Casimir bounds for spins 1/2 and 1 on a polyhedron of 8 triangles and 4 pentagons

Sites 1, 2, 3, 6, 7, 8, 9, 12 have spin s = 1/2; sites 4, 5, 10, 11 have spin s = 1. H = Σ J Sᵢ·Sⱼ over 22 bonds:
J = 3 on 3–4, 5–6, 9–10, 11–12
J = 2 on 1–2, 1–12, 2–3, 6–7, 7–8, 8–9
J = 1 on 3–9, 4–5, 6–12, 10–11
J = −1 on 1–11, 2–4, 3–5, 4–6, 5–7, 8–10, 9–11, 10–12
Bound E₀, the lowest of its 20,736 energies, by splitting H into solvable pieces.

Bounds, including those in the coupled state's steps, are rounded outwards (lower ones down, upper ones up). Gaps, the slack and its shares come from the printed numbers.

If H is a sum of pieces, E₀ is at least the sum of their lowest eigenvalues. S(A) sums the spins on the sites A, so S(A)² = Σ s(s+1) + 2Σ Sᵢ·Sⱼ. Two such spins of sizes a and b, coupled to c (written a ⊗ b → c), have S(A)·S(B) = [c(c+1) − a(a+1) − b(b+1)]/2. Images are under the 4 symmetries generated by (1 2)(3 12)(4 11)(5 10)(6 9)(7 8) and (1 7)(2 8)(3 9)(4 10)(5 11)(6 12).

Minimizing each bond, E₀ ≥ −6×2×(1/2)×(1/2 + 1) − 8×(1/2)×1 − 4×3×(1/2)×(1 + 1) − 2×(1/2)×(1/2 + 1) − 2×1×(1 + 1) = −30.5. That would need S₃·S(2,4,9) = −2×0.75 − 1 = −2.5, below its minimum −1.5.

A star is a site with some of its neighbours. A linear program shares the couplings among stars:
  2 S₃·S(2,4) ≥ −2×(1/2)×(3/2 + 1) = −2.5; likewise S₆·S(5,7), S₉·S(8,10) and S₁₂·S(1,11)
  0.5 S₃·S(4,9) ≥ −0.5×(1/2)×(3/2 + 1) = −0.625; likewise S₆·S(5,12), S₉·S(3,10) and S₁₂·S(6,11)
  0.5 S₄·S(3,5) ≥ −0.5×1×(3/2 + 1) = −1.25; likewise S₅·S(4,6), S₁₀·S(9,11) and S₁₁·S(10,12)
  2 S₁·S₂ ≥ −2×(1/2)×(1/2 + 1) = −1.5; likewise S₇·S₈
  −S₁·S₁₁ ≥ −(1/2)×1 = −0.5; likewise S₂·S₄, S₅·S₇ and S₈·S₁₀
  −S₃·S₅ ≥ −(1/2)×1 = −0.5; likewise S₄·S₆, S₉·S₁₁ and S₁₀·S₁₂
Pairs in several pieces get their full J: 2 + 2×0.5 = 3 on 3–4; 2×0.5 = 1 on 3–9, 4–5 (and pairs equivalent by symmetry). So E₀ ≥ −4×2.5 − 4×0.625 − 4×1.25 − 2×1.5 − 4×0.5 − 4×0.5 = −24.5. Triangles such as S(1,11,12)² gain nothing. Bicliques such as S(1,10)·S(11,12) gain nothing.

Any state's mean energy bounds E₀ from above. A collinear state with 2, 4, 6, 8, 10, 12 down frustrates 3–9, 6–12 and gives −4×1.5 − 2×1 − 14×0.5 + 2×0.25 = −14.5. In a coupled state Sᵢ acts as gᵢS(A) (projection theorem), with g = 1 at first. Joining A to B adds the energy K times the product S(A)·S(B), where K = Σ J gᵢgⱼ over the bonds between them:
  Align S(1,11) to 3/2: g = 1/3 for s = 1/2 and 2/3 for s = 1, inner bonds −1×0.5 = −0.5.
  Align S(2,4) to 3/2: g = 1/3 for s = 1/2 and 2/3 for s = 1, inner bonds −1×0.5 = −0.5.
  S(2,4) with S₃, 3/2 ⊗ 1/2 → 1: product (2 − 3.75 − 0.75)/2 = −1.25, K = 2×(1/3) + 3×(2/3) = 8/3, energy −10/3; g scales by (3.75 − 1.25)/2 = 5/4 and −1/4.
  S(1,11) with S₁₂, 3/2 ⊗ 1/2 → 1: product (2 − 3.75 − 0.75)/2 = −1.25, K = 2×(1/3) + 3×(2/3) = 8/3, energy −10/3; g scales by (3.75 − 1.25)/2 = 5/4 and −1/4.
  S(1,11,12) with S₉, 1 ⊗ 1/2 → 3/2: product (3.75 − 2 − 0.75)/2 = 0.5, K = −1×(5/6) = −5/6, energy −5/12; g scales by (2 + 0.5)/3.75 = 2/3 and 1/3.
  S(1,9,11,12) with S₁₀, 3/2 ⊗ 1 → 1/2: product (0.75 − 3.75 − 2)/2 = −2.5, K = 3×(1/3) + 1×(5/9) − 1×(−1/6) = 31/18, energy −155/36; g scales by (3.75 − 2.5)/0.75 = 5/3 and −2/3.
  S(1,9,10,11,12) with S₇, 1/2 ⊗ 1/2 → 1: product (2 − 0.75 − 0.75)/2 = 0.25, K = 0, energy 0; g scales by 1/2 and 1/2.
  S(2,3,4) with S₆, 1 ⊗ 1/2 → 3/2: product (3.75 − 2 − 0.75)/2 = 0.5, K = −1×(5/6) = −5/6, energy −5/12; g scales by (2 + 0.5)/3.75 = 2/3 and 1/3.
  S(1,7,9,10,11,12) with S₈, 1 ⊗ 1/2 → 1/2: product (0.75 − 2 − 0.75)/2 = −1, K = 2×(1/2) + 2×(5/18) − 1×(−1/3) = 17/9, energy −17/9; g scales by (2 − 1)/0.75 = 4/3 and −1/3.
  S(1,7…12) with S(2,3,4,6), 1/2 ⊗ 3/2 → 1: product (2 − 0.75 − 3.75)/2 = −1.25, K = 2×(5/18)×(25/81) + 2×(1/3)×(2/3) + 1×(−1/6)×(10/27) + 1×(−5/27)×(1/3) = 359/729, energy < −0.615; g scales by (0.75 − 1.25)/2 = −1/4 and 5/4.
  S(1,2,3,4,6…12) with S₅, 1 ⊗ 1 → 0: product (0 − 2 − 2)/2 = −2, K = −1×(−5/24) + 1×(25/36) + 3×(5/12) − 1×(−1/6) = 167/72, energy −167/36.
So E₀ ≤ −2×0.5 − 2×10/3 − 2×5/12 − 155/36 − 17/9 − 0.615 − 167/36 < −19.948, with S = 0.

method | certified E₀ | relative gap to −21.186
22 bonds | ≥ −30.500 | 44%
+ 104 stars | ≥ −24.500 | 16%
+ 8 triangles | ≥ −24.500 | 16%
+ 6 bicliques | ≥ −24.500 | 16%
+ mixtures of S(A)², S(B)², S(A)·S(B) on pairs, ≤ 6 connected sites, stars or bicliques (0.2 s) | ≥ −23.501 | 11%
SDP, ⟨O†O⟩ ≥ 0 for O linear in the spins (21 moments, <0.1 s) | ≥ −36.019 | 70%
SDP, O quadratic (484 moments, 0.5 s) | ≥ −21.317 | 0.62%
collinear | ≤ −14.500 | 32%
coupled | ≤ −19.948 | 5.8%
diagonalization (blocks ≤ 1006, 0.9 s) | −21.187 to −21.186 | 0

Uncertified ⟨Sᵢ·Sⱼ⟩, averaged over images, in the ground state (coupled state in brackets): −0.555 (−0.304) on 1–2, 0.371 (0.417) on 1–11, −0.265 (−0.347) on 1–12, −0.910 (−0.833) on 3–4, 0.426 (0.417) on 3–5, 0.034 (0.077) on 3–9, −1.404 (−1.389) on 4–5. The last split's slack, −21.186 + 24.5 = 3.314, divides among its pieces by how far their means in that state (from unrounded correlations) exceed their minima:
piece | mean | minimum | share with images
2 S₁·S₂ | −1.11 | −1.5 | 24%
0.5 S₃·S(4,9) | −0.438 | −0.625 | 23%
2 S₃·S(2,4) | −2.35 | −2.5 | 18%
−S₁·S₁₁ | −0.37 | −0.5 | 16%
0.5 S₄·S(3,5) | −1.157 | −1.25 | 11%
−S₃·S₅ | −0.426 | −0.5 | 9%
Rounding makes the shares total 101%.

Diagonalization finds S = 0 for the ground state. It puts other total spins, led by 1, above −20.337, so at least 0.849 higher.